Conditions for an energy difference from 2-RDM bounds: 6 electrons in 6 orbitals of the molecule [OH][MgH] with its O–Mg bond stretched to 2.50 Å

The molecule H₂MgO (SMILES [OH][MgH]), with its O–Mg bond stretched from 1.68 to 2.50 Å. It lies along z. Bond lengths in Å: O–H3 0.95. We keep 6 electrons in 6 localized RHF/6-31G orbitals, and freeze the other 16. Filled in the mean field: 1 = σ(O–H3), 2 = px(O), 3 = py(O). Empty: 4 = px(Mg), 5 = py(Mg), 6 = σ*(O–H3).

H = Σ h_pq E_pq + ½ Σ (pq|rs)(E_pq E_rs − δ_qr E_ps), where E_pq = a_p†a_q + b_p†b_q, and a and b annihilate up and down electrons. Our bounds are for this finite model, defined by these rounded integrals, with h_pq = h_qp, (pq|rs) = (qp|rs) = (rs|pq) and all others zero. All energies are in millihartree.
h11 = −3863, h22 = −3451, h33 = −3451, h44 = −1035, h55 = −1035, h66 = −2655, h16 = −666, h24 = 384, h35 = 384
(11|11) = 785, (11|22) = 601, (11|33) = 601, (11|44) = 172, (11|55) = 172, (11|66) = 707, (22|22) = 712, (22|33) = 642, (22|44) = 196, (22|55) = 192, (22|66) = 550, (33|33) = 712, (33|44) = 192, (33|55) = 196, (33|66) = 550, (44|44) = 254, (44|55) = 225, (44|66) = 163, (55|55) = 254, (55|66) = 163, (66|66) = 697
(12|12) = 47, (13|13) = 47, (14|14) = 3, (15|15) = 3, (16|16) = 187, (23|23) = 35, (24|24) = 18, (25|25) = 1, (26|26) = 24, (34|34) = 1, (35|35) = 18, (36|36) = 24, (45|45) = 14, (46|46) = 1, (56|56) = 1
(11|16) = 78, (11|24) = −76, (11|35) = −76, (22|16) = 160, (22|24) = −90, (22|35) = −78, (33|16) = 160, (33|24) = −78, (33|35) = −90, (44|16) = 23, (44|24) = 7, (44|35) = 4, (55|16) = 23, (55|24) = 4, (55|35) = 7, (66|16) = 30, (66|24) = −68, (66|35) = −68
(12|14) = −9, (12|26) = 27, (12|46) = −6, (13|15) = −9, (13|36) = 27, (13|56) = −6, (14|26) = −5, (14|46) = 1, (15|36) = −5, (15|56) = 1, (16|24) = −28, (16|35) = −28, (23|25) = −6, (23|34) = −6, (23|45) = 2, (24|35) = 15, (25|34) = 1, (25|45) = 2, (26|46) = −5, (34|45) = 2, (36|56) = −5

Let Δ be the energy of the lowest triplet with 6 electrons less that of the lowest singlet with 6, which is a spin gap within these orbitals. The difference of two lower bounds only estimates Δ. A rigorous window takes each lower bound against the other state's upper bound, so its width is the sum of the two gaps. Which conditions narrow it? The variational 2-RDM (two-electron reduced density matrix) lower bound, or bootstrap, is a semidefinite program. Its unknowns are the one- and two-body moments (expectation values), and it minimizes ⟨H⟩ under conditions that the true state meets. The moments that it finds, the minimizer, need not be those of any state. They can be taken real, and averaged over spin rotations and the changes of orbitals' signs that leave H unchanged. For an open shell, averaging over rotations makes the program smaller but the bound weaker. We start with the sum rules ⟨N⟩ = 6, ⟨E_pq N⟩ = 6⟨E_pq⟩ and ⟨S²⟩ = 0 for the singlet, or ⟨N⟩ = 6, ⟨E_pq N⟩ = 6⟨E_pq⟩ and ⟨S²⟩ = 2 for the triplet, and with ⟨O†O⟩ ≥ 0 for every O that removes two electrons (the P condition), adds two (Q) or moves one (G). At each step we try further conditions, going on to larger ones, up to a limit, if none gains much. We shortlist them by their results, and from that list keep for both states the cheapest that narrows the window at least three quarters as much as the best. Where a cost differs between the states we give the larger.

For orbital 1, say, α1 = a1†a1, β1 = b1†b1, α1′ = 1 − α1, n1 = E11, m1 = 2 − n1, q1 = n1 − 1, S1 is its spin, and s1 and d1 project on single and double occupation. Numbers are computed in floating point unless they are called proved. Proved bounds are rounded outwards. Unproved energies and gains can be off by 1 in their last digit, as we round them so that they add up. Working uses the printed numbers, an expectation value given without working uses the unrounded moments, and a 0 may be a small number rounded.

The upper bounds come from trial states. Their main configurations are given as the number of electrons in each orbital, with their weights rounded down.
With 6 electrons, the lowest singlet eigenvector is at −12226.165, with 222000 98.2%, 022002 0.79%, 211110 0.16%, 212100 0.16%, 221010 0.16%, 112101 0.13%.
With 6 electrons, the lowest triplet eigenvector is at −12055.628, with 212100 47.8%, 221010 47.8%, 211110 2.0%, 112101 0.78%, 121011 0.78%, 012102 0.26%.
They put Δ at 170.537.

Step 1. P, Q and G leave gaps of 0.676 and 7.865. So the difference of the two lower bounds has an error of −7.189, and the window on Δ has width 8.541.

We look at the singlet. We show a few of the moments, rounded, in units of 10⁻⁵. We mostly pick ones that differ a lot from the trial state's, or that a test below depends on.
moment | meaning | trial state | minimizer
d6 | σ*(O–H3) doubly occupied | 831 | 880
n4 | electrons in px(Mg) | 601 | 768
n5 | electrons in py(Mg) | 601 | 768
n6 | electrons in σ*(O–H3) | 1938 | 1932
S2·S4 | spin correlation of px(O) and px(Mg) | −353 | −431
E61² | a pair from σ(O–H3) to σ*(O–H3) | −17674 | −17922
E42E53 | electrons from px(O) to px(Mg) and from py(O) to py(Mg) | −8112 | −9448
Against the trial state, the minimizer changes the terms of H that move no electrons by +1.53. Among the others, it saves most on moving a pair from σ(O–H3) to σ*(O–H3) (−0.47), then two electrons from px(O) and py(O) to px(Mg) and py(Mg) (−0.38), then an electron from px(O) to px(Mg) (−0.30).
With K = n4 + n5 + n6 electrons excited, ⟨K(K − 1)⟩/⟨K⟩ would be 1 for double excitations alone. It is 0.91 in the trial state and 1.12 in the minimizer, whose excitations come in larger bunches.

To find the numbered tests, we scan thousands of simple inequalities at the minimizer, and pick a few that it breaks, favouring short ones with a large estimated gain.

(1) X = α1′ + β6 − α6 takes integer values, so X(X − 1) ≥ 0.
⟨½X(X − 1)⟩ = ⟨α6 − α1′α6 + α1′β6 − α6β6⟩ = 966 − 959 + 849 − 880 = −24, which is impossible. The trial state gives 12.2.

We look at the triplet. The unit is now 10⁻⁴.
moment | meaning | trial state | minimizer
m1n6 | holes in σ(O–H3) times electrons in σ*(O–H3) | 382 | 674
q2q3 | excess electrons in px(O) times excess electrons in py(O) | 1 | 684
q2q5 | excess electrons in px(O) times excess electrons in py(Mg) | −1 | −677
S2·S6 | spin correlation of px(O) and σ*(O–H3) | 15 | 99
E61² | a pair from σ(O–H3) to σ*(O–H3) | −1477 | −2184
Against the trial state, the minimizer changes the terms of H that move no electrons by −2.02. Among the others, it saves most on moving a pair from σ(O–H3) to σ*(O–H3) (−13.22).

(2) The spin of px(O) can couple to σ*(O–H3) only while that holds one electron, and S2·S6 is −¾ in a singlet and ¼ in a triplet. So S2·S6 ≤ ¼ s6.
⟨¼ s6 − S2·S6⟩ = ¼(157) − 99 ≈ −60, which is impossible. The trial state gives 24.8. Mixing in 60/84.8 ≈ 71% of the trial state would repair it, so alone it can close at most that much of the gap.

Erdahl's T1 condition is ⟨O†O + OO†⟩ ≥ 0 for any sum O of products of three annihilators. The three-body terms cancel.
(3) This tests the spins and occupations of σ(O–H3), py(O) and σ*(O–H3) with the T1 operators u = a1b3a6, v = a1a3b6 and w = b1a3a6, writing (u,v) for ⟨u†v + vu†⟩.
(u,u) = ⟨α1β3α6 + α1′β3′α6′⟩ = ⟨α1′ − α1′β3 − α1′α6 + β3α6⟩ = 196 − 115 − 196 + 80 = −35, which is already impossible
(v,v) = ⟨α1α3β6 + α1′α3′β6′⟩ = ⟨α1′ − α1′α3 − α1′β6 + α3β6⟩ = 196 − 93 − 141 + 80 = 42
(w,w) = ⟨β1α3α6 + β1′α3′α6′⟩ = ⟨β1′ − β1′α3 − β1′α6 + α3α6⟩ = 196 − 115 − 141 + 146 = 86
(u,v) = ⟨−a3†b6†b3a6⟩ = 66
(u,w) = ⟨−a1†b3†b1a3⟩ = 22
(v,w) = ⟨−a1†b6†b1a6⟩ = −55
For O = 3u − 2v − w, (O,O) = 9(−35) + 4(42) + 86 − 12(66) − 6(22) + 4(−55) = −1205, which is impossible. The trial state gives 88.

T2 is like T1, but for products of a creator followed by two annihilators. T2′ extends T2 by letting each of its two squares add its own single annihilators, on any of the same orbitals, to O. Braces limit O to some orbitals. Three sets in braces give the orbitals for each of O's three factors. Doublet or quartet limits O to that spin. We can ask that a few orbitals have a positive reduced density matrix, with only the electron numbers and spins that the other orbitals can complete. Its higher moments are new unknowns, shared with any other condition on those orbitals.
A condition's cost is its number of Lagrange multipliers: one for an equation or inequality, and r(r + 1)/2 for each spin block with r rows, which makes 2034 for P, Q and G. Its gain is the rise in the bound when we add it and solve again.
To search for good orbitals for a type of condition, we estimate the gains of many choices for one state, solve with up to three of the most promising, and list the best for that state. Other candidates may just take the orbitals of a numbered test. In all we solve with 19 conditions, and list 10.
condition | cost | singlet's gain | triplet's gain | error | width
(2) alone | 1 | 0.000 | 0.998 | −6.191 | 7.543
(3) with any coefficients | 6 | 0.022 | 1.573 | −5.638 | 6.946
T1 on {1}{6}{3,4,5} | 27 | 0.028 | 4.301 | −2.916 | 4.212
(1) for every choice of orbitals | 30 | 0.086 | 0.000 | −7.275 | 8.455
(2) for every choice of orbitals | 30 | 0.000 | 2.299 | −4.890 | 6.242
T1 on {1,3,6} | 37 | 0.143 | 2.123 | −5.209 | 6.275
quartet T2 on {1,2,3} | 45 | 0.000 | 0.000 | −7.189 | 8.541
T1 on {1,2}{1,2}{2,4,6} | 58 | 0.190 | 1.647 | −5.732 | 6.704
T2′ on {2,6} | 81 | 0.000 | 0.612 | −6.577 | 7.929
density matrix of {1,2,6} | 105 | 0.225 | 2.841 | −4.573 | 5.475
We keep T1 on {1}{6}{3,4,5}, and the gaps become 0.648 and 3.564.

Step 2. The triplet has the larger gap.
moment | meaning | trial state | minimizer
m1n6 | holes in σ(O–H3) times electrons in σ*(O–H3) | 382 | 489
q2q5 | excess electrons in px(O) times excess electrons in py(Mg) | −1 | −352
q3q4 | excess electrons in py(O) times excess electrons in px(Mg) | −1 | −361
S2·S6 | spin correlation of px(O) and σ*(O–H3) | 15 | 80
E61² | a pair from σ(O–H3) to σ*(O–H3) | −1477 | −1693

The negative eigenvalues of the whole T1 matrix, over spin orbitals, add up to −287 in those units, with most weight on products of the orbitals 126 (49%), 226 (11%), 236 (8%) and 166 (8%). Those of T2 add up to −862, led by 6†26 (14%), 4†16 (11%), 1†14 (10%) and 2†16 (8%).

(4) This tests the spins and occupations of σ(O–H3), px(O) and σ*(O–H3) with the T1 operators u = a1b2a6, v = a1a2b6 and w = b1a2a6.
(u,u) = ⟨α1β2α6 + α1′β2′α6′⟩ = ⟨α1′ − α1′β2 − α1′α6 + β2α6⟩ = 154 − 102 − 154 + 74 = −28, which is already impossible
(v,v) = ⟨α1α2β6 + α1′α2′β6′⟩ = ⟨α1′ − α1′α2 − α1′β6 + α2β6⟩ = 154 − 107 − 90 + 74 = 31
(w,w) = ⟨β1α2α6 + β1′α2′α6′⟩ = ⟨β1′ − β1′α2 − β1′α6 + α2α6⟩ = 154 − 102 − 90 + 127 = 89
(u,v) = ⟨−a2†b6†b2a6⟩ = 53
(u,w) = ⟨−a1†b2†b1a2⟩ = −5
(v,w) = ⟨−a1†b6†b1a6⟩ = −64
For O = 3u − 2v − w, (O,O) = 9(−28) + 4(31) + 89 − 12(53) − 6(−5) + 4(−64) = −901, which is impossible. The trial state gives 88.

(5) W = S1·S6 − 3 S2·S6 vanishes unless σ*(O–H3) has an unpaired electron. If only orbital 1 has one too, W ≥ −¾, and if only 2 has, W ≥ −¾. If both have, W is −½ in the quartet and ½ ± ½√13 in the doublets. So, rounding down, W ≥ −(11/8) s6.
⟨(11/8) s6 + S1·S6 − 3 S2·S6⟩ = (11/8)(188) + (−96) − 3(80) = −77.5, which is impossible. The trial state gives 69. So alone it can close at most 77.5/146.5 ≈ 53% of the gap.

We solve with 7 conditions, and list 5.
condition | cost | singlet's gain | triplet's gain | error | width
(5) alone | 1 | 0.008 | 0.321 | −2.603 | 3.883
(4) alone | 1 | 0.041 | 1.095 | −1.862 | 3.076
T1 on {1,2,6} | 37 | 0.126 | 1.315 | −1.727 | 2.771
T1 on {6}{1,6}{1,2,4} | 39 | 0.077 | 1.252 | −1.741 | 2.883
(5) for every choice of orbitals | 120 | 0.008 | 0.321 | −2.603 | 3.883
We keep (4) alone, and the gaps become 0.607 and 2.469.

Step 3. The triplet has the larger gap.
moment | meaning | trial state | minimizer
s3 | py(O) singly occupied | 5104 | 4757
s5 | py(Mg) singly occupied | 5104 | 4759
m1n6 | holes in σ(O–H3) times electrons in σ*(O–H3) | 382 | 438
E61² | a pair from σ(O–H3) to σ*(O–H3) | −1477 | −1566
E63² | a pair from py(O) to σ*(O–H3) | −103 | −376

(6) This tests the amplitude for moving a pair from py(O) to σ*(O–H3) with the T1 operators u = a1a6b6, v = a1a2b2 and w = a1a3b3.
(u,u) = ⟨α1α6β6 + α1′α6′β6′⟩ = ⟨α1′ − α1′α6 − α1′β6 + α6β6⟩ = 148 − 143 − 76 + 77 = 6
(v,v) = ⟨α1α2β2 + α1′α2′β2′⟩ = ⟨α1′ − α1′α2 − α1′β2 + α2β2⟩ = 148 − 123 − 101 + 4599 = 4523
(w,w) = ⟨α1α3β3 + α1′α3′β3′⟩ = ⟨α1′ − α1′α3 − α1′β3 + α3β3⟩ = 148 − 126 − 108 + 5239 = 5153
(u,v) = ⟨a6†b6†b2a2⟩ = −171
(u,w) = ⟨a6†b6†b3a3⟩ = −188
(v,w) = ⟨a3†b3†b2a2⟩ = 3
For O = 20u + v + w, (O,O) = 400(6) + 4523 + 5153 + 40(−171) + 40(−188) + 2(3) = −2278, which is impossible. The trial state gives 5987. So alone it can close at most 2278/8265 ≈ 28% of the gap.

(7) X = α1′ + β1′ − α6 takes integer values, so X(X − 1) ≥ 0.
⟨½X(X − 1)⟩ = ⟨α6 + α1′β1′ − α1′α6 − β1′α6⟩ = 152 + 63 − 143 − 76 = −4, which is impossible. The trial state gives 1.1. So alone it can close at most 4/5.1 ≈ 78% of the gap.

We solve with 20 conditions, and list 10.
condition | cost | singlet's gain | triplet's gain | error | width
(7) alone | 1 | 0.014 | 0.008 | −1.868 | 3.054
(6) alone | 1 | 0.000 | 0.076 | −1.786 | 3.000
quartet T2 on {1,2} | 3 | 0.000 | 0.000 | −1.862 | 3.076
(6) with any coefficients | 6 | 0.141 | 0.192 | −1.811 | 2.743
density matrix of {1,6} | 15 | 0.054 | 0.120 | −1.796 | 2.902
T2′ on {1,6} | 81 | 0.025 | 0.047 | −1.840 | 3.004
density matrix of {1,2,6} | 105 | 0.157 | 0.496 | −1.523 | 2.423
T1 on {1,2,3,6} | 220 | 0.258 | 0.589 | −1.531 | 2.229
quartet T2 on {1,2,3,6} | 300 | 0.163 | 0.004 | −2.021 | 2.909
density matrices of {1,2,6}, {1,3,6} and {1,4,6} | 315 | 0.223 | 0.891 | −1.194 | 1.962
We keep T1 on {1,2,3,6}, and the gaps become 0.349 and 1.880.

Step 4. The triplet has the larger gap.
moment | meaning | trial state | minimizer
q2q3 | excess electrons in px(O) times excess electrons in py(O) | 1 | 52
q2q5 | excess electrons in px(O) times excess electrons in py(Mg) | −1 | −75
q3q4 | excess electrons in py(O) times excess electrons in px(Mg) | −1 | −62
E61² | a pair from σ(O–H3) to σ*(O–H3) | −1477 | −1570
E61E42 | electrons from σ(O–H3) to σ*(O–H3) and from px(O) to px(Mg) | −41 | 55

We solve with 27 conditions, and list 10. From a long list like this one we also drop some at random, but never the best of all for that state.
condition | cost | singlet's gain | triplet's gain | error | width
T2′ on {1,2} | 81 | 0.000 | 0.000 | −1.531 | 2.229
density matrix of {1,3,6} | 105 | 0.056 | 0.204 | −1.383 | 1.969
quartet T2 on {1,2,4,6} | 300 | 0.108 | 0.000 | −1.639 | 2.121
density matrices of {1,3,6}, {1,4,6} and {1,5,6} | 315 | 0.070 | 0.351 | −1.250 | 1.808
T2′ on {2,3,4,5}†{1,6}{1,6} | 416 | 0.006 | 0.047 | −1.490 | 2.176
T2′ on {1,3,6} | 606 | 0.049 | 0.010 | −1.570 | 2.170
density matrix of {1,2,3,6} | 860 | 0.137 | 1.053 | −0.615 | 1.039
T1 on {1,2,4,5,6} | 875 | 0.060 | 0.100 | −1.491 | 2.069
T1 on {2,4,6}{1,2,4,6}{1,3,4,5,6} | 1411 | 0.129 | 0.106 | −1.554 | 1.994
T2′ on {1,3,5,6}†{1,6}{1,3,5,6} | 1806 | 0.108 | 0.029 | −1.610 | 2.092
We keep the density matrix of {1,2,3,6}, and the gaps become 0.212 and 0.827.

Step 5. The triplet has the larger gap.
moment | meaning | trial state | minimizer
s3 | py(O) singly occupied | 5104 | 4819
q4n6 | excess electrons in px(Mg) times electrons in σ*(O–H3) | −135 | −186
S2·S5 | spin correlation of px(O) and py(Mg) | −52 | −5
E61² | a pair from σ(O–H3) to σ*(O–H3) | −1477 | −1513
E62E46 | electrons from px(O) to σ*(O–H3) and from σ*(O–H3) to px(Mg) | 18 | 95

(8) This tests the amplitude for moving an electron from px(O) to px(Mg) with the T1 operators u = a1b4a6, v = a1b2a6 and w = a1a2b6.
(u,u) = ⟨α1β4α6 + α1′β4′α6′⟩ = ⟨α1′ − α1′β4 − α1′α6 + β4α6⟩ = 141 − 28 − 136 + 24 = 1
(v,v) = ⟨α1β2α6 + α1′β2′α6′⟩ = ⟨α1′ − α1′β2 − α1′α6 + β2α6⟩ = 141 − 92 − 136 + 95 = 8
(w,w) = ⟨α1α2β6 + α1′α2′β6′⟩ = ⟨α1′ − α1′α2 − α1′β6 + α2β6⟩ = 141 − 109 − 66 + 95 = 61
(u,v) = ⟨−b4†b2α1′ + b4†b2α6⟩ = −(−13) + 1 = 14
(u,w) = ⟨−a6†b4†b6a2⟩ = −24
(v,w) = ⟨−a2†b6†b2a6⟩ = 11
For O = 3u − 2v + w, (O,O) = 9(1) + 4(8) + 61 − 12(14) + 6(−24) − 4(11) = −254, which is impossible. The trial state gives 84.

We solve with 18 conditions, and list 10.
condition | cost | singlet's gain | triplet's gain | error | width
T1 on {1,2,4,6} | 220 | 0.025 | 0.102 | −0.538 | 0.912
quartet T2 on {1,2,4,6} | 300 | 0.028 | 0.022 | −0.621 | 0.989
T1 on {1,6}{3,4,6}{1,2,5,6} | 606 | 0.031 | 0.146 | −0.500 | 0.862
quartet T2 on {1,2,4,6}†{1,3,4,6}{2,3,4,6} | 820 | 0.028 | 0.022 | −0.621 | 0.989
density matrix of {1,2,4,6} | 860 | 0.047 | 0.275 | −0.387 | 0.717
T1 on {1,2,4,5,6} | 875 | 0.025 | 0.112 | −0.528 | 0.902
quartet T2 on {1,2,4,6}†{1,3,4,5,6}{2,3,4,5,6} | 1830 | 0.078 | 0.023 | −0.670 | 0.938
T2 on {1,2,4,6}†{1,2,6}{1,4,6} | 1896 | 0.030 | 0.063 | −0.582 | 0.946
all of T1 | 2695 | 0.091 | 0.201 | −0.505 | 0.747
T2′ on {1,2,4,6} | 2928 | 0.030 | 0.078 | −0.567 | 0.931
We keep the density matrix of {1,2,4,6}, and the gaps become 0.165 and 0.552.

For comparison, P, Q and G would leave 0.125 and 1.726 with all of T1 at a cost of 2695, or 0.030 and 1.352 with all of T2′ at a cost of 30201.

For the member of the multiplet with Sz = S, which S₊ annihilates, instead of the average over rotations, P, Q and G alone would cost 5772 and leave an energy gap of 0.175 for the triplet.

For the conditions that we kept, the Lagrange multipliers write H as a constant plus terms with nonnegative expectation values (a sum-of-squares certificate, too long to print). Rounding them and the trial states, checking in exact arithmetic and rounding the result outwards proves −12226.331 ≤ E(singlet) ≤ −12226.164 and −12056.180 ≤ E(triplet) ≤ −12055.627.
So 169.984 ≤ Δ ≤ 170.704.